The equation of state of the spinless model with two repulsions on the two-leg ladder

Spinless fermions move on an infinite one-dimensional lattice with sites A and B in each cell. Each cell's bonds, with the far end's cell offset in brackets, are of three types:
  α (legs): A–A(1), B–B(1), with t = 1, V = 3
  β (rungs): A–B, with t = 1, V = 3
  γ (farther pairs): A–B(1), B–A(1), with t = 0, V = 1.5
Each site has five bonds.

  H = Σ_bonds [−t T_ij + V n_i n_j],

with T_ij = c†_i c_j + h.c. and n_i = c†_i c_i. Let e(n) be the ground-state energy per site at n fermions per site. What do bounds on it prove about the chemical potential, the charge gap at n = 1/2 and phase separation?

Bounds are rounded outwards (lower ones down, upper ones up), and the lines' intercepts down; a tiny safety margin can shift even round values. Percentages come from the printed numbers.

Lower bounds come from Anderson's argument. In a symmetry-averaged state equivalent terms have equal means, so one cell of H − μ Σ n_i has the same mean as any cluster operator h with the same total coefficient for each type of term. That mean is at least the lowest level of h over all particle numbers. All sites are equivalent. The coefficients are optimized on the sites A0 B0 A1 B1 A2 B2, and then on A0 B0 A1 B1 A2 B2 A3 B3 A4 B4 A5 B5 A6, in 4 s a point. Sites are named by position, so B1 is site B of cell 1. Upper bounds are from matrix-product states of bond dimension up to 56. The gap between the two is given relative to the energy that the upper bound gains over uncorrelated sites, filled at random.

At n = 1/2, with sites numbered from 1 as listed, the coefficients on six sites, at μ = 6, round to
  h = −2(T_13 + T_24 + T_35 + T_46)/4 − 0.37(T_12 + T_56)/2 − 0.63 T_34 + 6(n_1 n_3 + n_2 n_4 + n_3 n_5 + n_4 n_6)/4 − 0.08(n_1 n_2 + n_5 n_6)/2 + 3.08 n_3 n_4 + 3(n_1 n_4 + n_2 n_3 + n_3 n_6 + n_4 n_5)/4 − 4.42(n_1 + n_2 + n_5 + n_6)/4 − 7.58(n_3 + n_4)/2.
With 0, 1, 2, … fermions the lowest levels are about 0.00, −4.57, −5.521, −5.523, −5.521, −4.57, 0.00. The proved minimum gives e ≥ [−5.5229 + 6]/2 ≥ 0.2385. A separate certificate, not shown, has less rounded coefficients, and its own minimum over all particle numbers gives 0.2386.

The table's other lower bounds, including all those on 13 sites, come from separate certificates that are not shown. Unless stated otherwise, what follows uses the better lower bound in each row. Each certificate holds at every density, as a line of slope μ below e(n).
n | lower bound, 6 sites | lower bound, 13 sites | upper bound | uncorrelated sites | gap | the better bound's line
1/6 | −0.5001 | −0.4315 | −0.4166 | 0.1667 | 2.6% | −0.2075 − 1.344n
1/4 | −0.4948 | −0.4556 | −0.4350 | 0.3750 | 2.5% | −0.7606 + 1.22n
1/3 | −0.3534 | −0.2963 | −0.2683 | 0.6667 | 3.0% | −1.081 + 2.354n
3/8 | −0.2702 | −0.1819 | −0.1527 | 0.8438 | 2.9% | −1.3264 + 3.052n
1/2 | 0.2386 | 0.3602 | 0.3804 | 1.5000 | 1.8% | −2.6398 + 6n
2/3 | 1.6466 | 1.7037 | 1.7317 | 2.6667 | 3.0% | −4.727 + 9.646n
3/4 | 2.5052 | 2.5444 | 2.5650 | 3.3750 | 2.5% | −5.5406 + 10.78n
5/6 | 3.4999 | 3.5685 | 3.5834 | 4.1667 | 2.6% | −7.5524 + 13.345n
7/8 | 4.1249 | 4.1492 | 4.1578 | 4.5938 | 2.0% | −8.3546 + 14.29n
Exactly, e(0) = 0 and e(1) = 6.

Since e is convex, its slopes on either side of n lie between those of any chords to a lower and a higher density. The best chords give:
  n = 1/6: μ ≥ (−0.4315 − 0)/(1/6) ≥ −2.59 and μ ≤ (−0.4350 + 0.4315)/(1/12) ≤ −0.04
  n = 1/4: μ ≥ (−0.4556 + 0.4166)/(1/12) ≥ −0.47 and μ ≤ (−0.2683 + 0.4556)/(1/12) ≤ 2.25
  n = 1/3: μ ≥ (−0.2963 + 0.4350)/(1/12) ≥ 1.66 and μ ≤ (−0.1527 + 0.2963)/(1/24) ≤ 3.45
  n = 3/8: μ ≥ (−0.1819 + 0.2683)/(1/24) ≥ 2.07 and μ ≤ (0.3804 + 0.1819)/0.125 ≤ 4.50
  n = 1/2: μ ≥ (0.3602 + 0.1527)/0.125 ≥ 4.10 and μ ≤ (1.7317 − 0.3602)/(1/6) ≤ 8.23
  n = 2/3: μ ≥ (1.7037 − 0.3804)/(1/6) ≥ 7.93 and μ ≤ (2.5650 − 1.7037)/(1/12) ≤ 10.34
  n = 3/4: μ ≥ (2.5444 − 1.7317)/(1/12) ≥ 9.75 and μ ≤ (3.5834 − 2.5444)/(1/12) ≤ 12.47
  n = 5/6: μ ≥ (3.5685 − 2.5650)/(1/12) ≥ 12.04 and μ ≤ (4.1578 − 3.5685)/(1/24) ≤ 14.15
  n = 7/8: μ ≥ (4.1492 − 3.5834)/(1/24) ≥ 13.57 and μ ≤ (6 − 4.1492)/0.125 ≤ 14.81
The charge gap at n = 1/2, the jump of the slope, is at most 8.23 − 4.10 = 4.13. Chords cannot show that it is positive.

If two densities coexist, e is linear between them. That rules out these pairs, and any that enclose them:
  0 and 1/4: mixed with weights 1/3 and 2/3, they have energy at least −0.3038, but e(1/6) ≤ −0.4166;
  1/6 and 1/3: mixed with weights 1/2 and 1/2, they have energy at least −0.3639, but e(1/4) ≤ −0.4350;
  1/3 and 1/2: mixed with weights 3/4 and 1/4, they have energy at least −0.1322, but e(3/8) ≤ −0.1527;
  3/8 and 2/3: mixed with weights 4/7 and 3/7, they have energy at least 0.6262, but e(1/2) ≤ 0.3804;
  1/2 and 3/4: mixed with weights 1/3 and 2/3, they have energy at least 1.8163, but e(2/3) ≤ 1.7317;
  2/3 and 5/6: mixed with weights 1/2 and 1/2, they have energy at least 2.6361, but e(3/4) ≤ 2.5650;
  3/4 and 7/8: mixed with weights 1/3 and 2/3, they have energy at least 3.6142, but e(5/6) ≤ 3.5834;
  5/6 and 1: mixed with weights 3/4 and 1/4, they have energy at least 4.1763, but e(7/8) ≤ 4.1578.

At a given μ the density minimizes e − μn. A line a + sn and a trial value Φ of e − μn then require a + (s − μ)n ≤ Φ.
  At μ = 2 the state with n = 1/4 reaches −0.9350, so n ≥ (−0.9350 + 0.7606)/(1.22 − 2) ≥ 0.22 and n ≤ (−0.9350 + 1.3264)/(3.052 − 2) ≤ 0.38.
  At μ = 5 the state with n = 1/2 reaches −2.1196, so n ≥ (−2.1196 + 1.3264)/(3.052 − 5) ≥ 0.40 and n ≤ (−2.1196 + 2.6398)/(6 − 5) ≤ 0.53.
  At μ = 8 the state with n = 1/2 reaches −3.6196, so n ≥ (−3.6196 + 2.6398)/(6 − 8) ≥ 0.48 and n ≤ (−3.6196 + 4.7270)/(9.646 − 8) ≤ 0.68.
  At μ = 11 the state with n = 3/4 reaches −5.6850, so n ≥ (−5.6850 + 4.7270)/(9.646 − 11) ≥ 0.70 and n ≤ (−5.6850 + 7.5524)/(13.345 − 11) ≤ 0.80.